Thermal correlation of the spin-½ transverse-field Ising antiferromagnet on the chain of linked squares at T = 5

The infinite chain of linked squares has sites A, B, C and D in each cell (x). The bonds are A–B, A–C, A–D(−1), B–D, C–D and their translates, where a bare letter means cell 0. Each site has Pauli matrices X, Y, Z, and H is the sum of XᵢXⱼ over bonds and −2 Zᵢ over sites. Bound ⟨X₁X₂⟩, where spin 1 is on A and spin 2 is on B, in any equilibrium state at temperature T = 5 that has all of H's symmetries.

Bounds are rounded outwards (lower ones down, upper ones up), unless marked "about". Gaps come from the printed numbers.

In equilibrium no local operator a can lower the free energy, which gives the energy–entropy balance ⟨a†[H,a]⟩/T ≥ ⟨a†a⟩ ln(⟨a†a⟩/⟨aa†⟩). The right side is convex, and so at least its tangent (1 + t)⟨a†a⟩ − c⟨aa†⟩ whenever c ≥ eᵗ.

Number the nearby sites 3 = C, 4 = D(−1), 5 = D. Then [H, X₁] = −4iY₁ and [H, Z₁] = −2iY₁X₂ − 2iY₁X₃ − 2iY₁X₄, and so on. Symmetry, with complex conjugation, reduces the averages needed below to m₁ = ⟨X₁X₂⟩, m₂ = ⟨Z₂⟩, m₃ = ⟨Z₁⟩, m₄ = ⟨X₁X₅⟩, m₅ = ⟨Y₁Y₂⟩ and m₆ = ⟨X₁Z₂X₅⟩. Each inequality is scaled to whole numbers.

For a lower bound:
a = Z₂ − iX₁Y₂ has ⟨a†a⟩ = 2 − 2m₁, ⟨aa†⟩ = 2 + 2m₁ and ⟨a†[H,a]⟩ = 4 − 8m₁ + 4m₂ + 4m₃ + 4m₄, and with t = 1, c = 11/4 gives 23 + 79m₁ + 8m₂ + 8m₃ + 8m₄ ≥ 0.
a = X₂ − iY₂ + X₁Z₂ has ⟨a†a⟩ = 3 − 2m₁ + 2m₂, ⟨aa†⟩ = 3 + 2m₁ − 2m₂ and ⟨a†[H,a]⟩ = 12 − 12m₁ + 10m₂ + 4m₃ + 4m₄ − 4m₅ + 2m₆, and with t = 3/2, c = 9/2 gives 21 + 29m₁ − 30m₂ + 2m₃ + 2m₄ − 2m₅ + m₆ ≥ 0.
Added with weights 4, 1, these make 113 + 345m₁ + 2m₂ + 34m₃ + 34m₄ − 2m₅ + m₆ ≥ 0. As no m exceeds 1 in size, m₁ ≥ −62/115, about −0.539.

For an upper bound:
a = Z₂ has ⟨a†a⟩ = 1, ⟨aa†⟩ = 1 and ⟨a†[H,a]⟩ = −4m₁, and with t = 0, c = 1 gives −m₁ ≥ 0.
So m₁ ≤ 0.

Imposing this for every a on k connected sites, at 12 equally spaced t up to ±1.1, with stationarity and positive density matrices on k + 1 sites, is a semidefinite program. Gaps are relative to the size of a 14-site cluster's uncertified −0.18.
k | shapes of k sites | unknown averages | m₁ ≥ | m₁ ≤ | gap | time
1 | 2 | 8 | −0.974 | 0.006 | 544% | 0.3 s
2 | 2 | 34 | −0.322 | −0.086 | 131% | 0.3 s
3 | 3 | 154 | −0.225 | −0.149 | 42% | 3 s

At k = 3, the range is [−0.743, 0.743] without the balance inequalities, [−0.453, −0.148] with only the negative t, [−0.230, −0.120] with only the positive t, and [−0.232, −0.145] with four t up to ±0.9. Leaving out stationarity gives [−0.246, −0.129]. At other temperatures, with the t spaced to suit, it is [−0.052, −0.047] at T = 20, [−0.107, −0.089] at T = 10, [−0.411, −0.207] at T = 5/2 and [−0.500, −0.228] at T = 5/4.